A parabolic quantum dot with Dresselhaus coupling in a magnetic field

An electron in the continuum plane has H = ½π² + 2r² + 0.75(σ_xπ_x − σ_yπ_y) + ½σ_z, with π = p + 1.5(−y, x) for a field B = 3, Pauli matrices σ and ħ = m = e = 1. Enclose E, the second level with J = L_z − σ_z/2 = −3/2.

Bounds, including intermediate ones, are rounded outwards (lower ones down, upper ones up). Relative gaps come from the printed numbers.

The Fock–Darwin frequencies are Ω = √(4 + 2.25) = 2.5 and Ω ± B/2 = 4 and 1. With n₊ and n₋ circular quanta, L_z = n₊ − n₋ and the energy is 2.5 + 4n₊ + n₋ + ½σ_z. The coupling raises n₊ while turning ↓ to ↑, with the squared element (0.75·4)²(n₊ + 1)/2.5 = 3.6(n₊ + 1), and raises n₋ while turning ↑ to ↓, with 0.225(n₋ + 1). The sector is a chain with energies aᵢ and bonds bᵢ from i to i + 1:
i | n₊, n₋, spin | aᵢ | bᵢ²
0 | 0, 1, ↑ | 4 | 0.45
1 | 0, 2, ↓ | 4 | 3.6
2 | 1, 2, ↑ | 9 | 0.675
3 | 1, 3, ↓ | 9 | 7.2
4 | 2, 3, ↑ | 14 | 0.9
5 | 2, 4, ↓ | 14 | 10.8
6 | 3, 4, ↑ | 19 | 1.125
7 | 3, 5, ↓ | 19 | 14.4

Cutting the chain gives upper bounds. For lower bounds, Cauchy–Schwarz trades each bond b of the tail for shifts −w and −b²/w of its two sites. If the tail then stays above ε, there are at most as many levels below ε as negative pivots dᵢ = aᵢ − ε − bᵢ²/dᵢ₊₁.

Keep 3 sites, with w alternating between 0.18 and 0.77 from b₂ on. Site 3 becomes 9 − 0.77 − 0.675/0.18 ≥ 4.4800, and site 4 becomes 14 − 0.18 − 7.2/0.77 ≥ 4.4693. Every two sites these rise by 3.8 and 0.32. At ε = 4.3784:
  d₂ = 4.6216 − 0.18 ≈ 4.4416
  d₁ = −0.3784 − 3.6/4.4416 ≈ −1.188919
  d₀ = −0.3784 + 0.45/1.188919 ≈ 0.000095
With one negative pivot, E ≥ 4.3784. The plain cut at ε = 4.3859 has
  d₂ = 4.6141
  d₁ = −0.3859 − 3.6/4.6141 ≈ −1.1661172
  d₀ = −0.3859 + 0.45/1.1661172 ≈ −0.0000040
With two negative pivots, E ≤ 4.3859.

Keep 6 sites, with w alternating between 0.75 and 0.082 from b₅ on. Site 6 becomes 19 − 0.082 − 10.8/0.75 ≥ 4.5180000, and site 7 becomes 19 − 0.75 − 1.125/0.082 ≥ 4.5304878. Every two sites these rise by 0.20 and 2.3. At ε = 4.3786950:
  d₅ = 9.621305 − 0.75 ≈ 8.871305
  d₄ = 9.621305 − 0.9/8.871305 ≈ 9.51985431
  d₃ = 4.621305 − 7.2/9.51985431 ≈ 3.864990905
  d₂ = 4.621305 − 0.675/3.864990905 ≈ 4.4466603458
  d₁ = −0.378695 − 3.6/4.4466603458 ≈ −1.1882913532
  d₀ = −0.378695 + 0.45/1.1882913532 ≈ 0.0000000050
With one negative pivot, E ≥ 4.3786950. The plain cut at ε = 4.3786962 has
  d₅ = 9.6213038
  d₄ = 9.6213038 − 0.9/9.6213038 ≈ 9.527761384
  d₃ = 4.6213038 − 7.2/9.527761384 ≈ 3.865617369
  d₂ = 4.6213038 − 0.675/3.865617369 ≈ 4.4466874488
  d₁ = −0.3786962 − 3.6/4.4466874488 ≈ −1.1882876187
  d₀ = −0.3786962 + 0.45/1.1882876187 ≈ −0.0000000048
With two negative pivots, E ≤ 4.3786962.

In exact arithmetic, with gaps relative to the oscillator energy 2.5:
sites | first w | lower | upper | relative gap | seconds
2 | 0.81 | 4.37 | 4.68 | 0.12 | 0.04
3 | 0.18 | 4.3784 | 4.3859 | 0.0030 | 0.04
4 | 0.76 | 4.3786 | 4.3799 | 5.2e-4 | 0.03
5 | 0.11 | 4.378693 | 4.378711 | 7.2e-6 | 0.03
6 | 0.75 | 4.3786950 | 4.3786962 | 4.8e-7 | 0.05
8 | 0.74 | 4.37869501613 | 4.37869501650 | 1.5e-10 | 0.04

The eigenstate's weights on sites 0 to 5 are about 0.7249, 0.2310, 0.0420, 0.0019, 1.5e-4 and 1.7e-6 (uncertified). They give ⟨σ_z⟩ ≈ 0.534.

The lowest level at six values of J:
J | without the coupling | lower | upper
3/2 | 6 | 4.82566 | 4.82567
1/2 | 2 | 1.35688 | 1.35689
−1/2 | 3 | 2.12210 | 2.12211
−3/2 | 4 | 2.95910 | 2.95911
−5/2 | 5 | 3.82609 | 3.82610
−7/2 | 6 | 4.71076 | 4.71077
Of these, J = 1/2 is the lowest. Any other J has n₊ ≥ 2 or n₋ ≥ 4, so its quanta carry at least 4. Completing squares with a share 0.45 of that energy absorbs the coupling, and leaves at least 2.5 + 0.55·4 + min(−0.5 − 0.9/0.45, 0.5 − 0.225/0.45) ≥ 2.200, so J = 1/2 is the ground state.